Two-sided bounds on the ionization energies of GaB

GaB has a bond of 2.51 Å, with z pointing from Ga to B. Ĥ is the Coulomb Hamiltonian of 6 electrons (30 more are frozen) in 8 orbitals: 8σ² 9σ² 10σ² of Hartree–Fock (RHF) in cc-pVTZ, and the 5 virtual combinations closest to the STO-3G space. Its rounded integrals define a finite-basis problem, not the continuum one. Energies are in eV, with totals counted from E(RHF) = −1947.797 Eh. The Fock levels are 8σ −14.80 (59% on B), 9σ −10.80 (60% on Ga), 10σ −6.22 (55% on B), 4π 2.63 (85% on Ga), 5π 5.67 (85% on B) and 11σ 8.20 (55% on Ga). Percentages are uncertified weights of orbitals on atoms and, below, of vectors in excitations i → a of the RHF determinant (only the largest are listed).

ψ is the lowest of 328 ¹A₁ states (in C₂v). Bound the vertical ionization energies I₁ ≤ I₂ ≤ …, counted within each symmetry, to ²A₁ states of GaB⁺ in the same orbitals, with trial spaces of up to n + 1 holes and n particles (1h, 2h1p, …) and sharp floors under higher levels. Bounds are rounded outwards. Widths are taken from the printed bounds; other table entries, intermediate steps and diagnostics use unrounded values.

As exceptions, the intervals for I + ε and comparisons between bounds come from the printed numbers. In the tables, the Ritz value θ₁ is an upper bound, and so is rounded up.

A converged Temple bound fixes ψ's energy at −1.8427. Counted from there, Ritz values θ_j are upper bounds on I_j. Let W be the Gram matrix of their residuals, with W₁₁ = σ₁². Let β_m be level m + 1, rounded down after an untimed diagonalization and proved by a Cholesky factorization, so that I_(m+1) ≥ β_m. If θ_m < β_m, the eigenvalues of the m×m matrix θ_j δ_jk − W_jk/√((β_m − θ_j)(β_m − θ_k)) are lower bounds on I₁ to I_m (Lehmann; Temple for m = 1).

²A₁ has 264 states, beginning with 87% 10σ hole, 72% 9σ hole, 42% 9σ 10σ² → 4π 5π and 40% 9σ 10σ² → 4π 5π, and β₁ = 10.38, β₂ = 11.78 and β₃ = 11.94. The bare 10σ hole has θ = 6.224 + 1.843, and 24% of its variance is from 2h1p terms; its largest part is 15% 9σ 10σ → 11σ. At 3h2p, θ₁ = 6.054, θ₂ = 10.618, W₁₁ = 3.576, W₂₂ = 5.099 and |W₁₂| = 0.6034. Temple gives I₁ ≥ 6.054 − 3.576/(10.38 − 6.054) ≈ 5.22. For m = 2 the diagonal is 6.054 − 3.576/5.726 = 5.43 and 10.618 − 5.099/1.162 = 6.23, and the coupling 0.6034/√(5.726×1.162) = 0.234, so I₁ ≥ 5.36 and I₂ ≥ 6.29.
space | size | ms | θ₁ | σ₁ | I₁ ≥ (m = 1) | I₁ ≥ (m = 2) | I₁ ≥ (m = 3) | I₂ without β₁
1h | 3 | 0.9 | 8.07 | 6.00 | −7.50 | – | – | ≤ 12.65
2h1p | 12 | 0.8 | 7.47 | 5.26 | −2.04 | −69.39 | – | [1.05, 11.54]
3h2p | 86 | 2 | 6.06 | 1.89 | 5.22 | 5.36 | – | [6.29, 10.62]
4h3p | 164 | 3 | 6.00 | 1.38 | 5.55 | 5.66 | – | [9.71, 10.43]
5h4p | 245 | 6 | 5.9403 | 0.140 | 5.9357 | 5.9367 | 5.9368 | [10.327, 10.391]
At 4h3p, m = 2 is 1.3 times as tight as Temple.

The best bounds, including those from β, compare with Koopmans' theorem (ε is the Fock level, as rounded) as follows, for the distinct tabulated levels enclosed to within 2 eV:
state | largest part | I | width/I | Koopmans' −ε | I + ε
1 ²A₁ | 87% 10σ hole | [5.9368, 5.9403] | 0.059% | 6.22 | [−0.2832, −0.2797]
2 ²A₁ | 72% 9σ hole | [10.38, 10.391] | 0.11% | 10.80 | [−0.420, −0.409]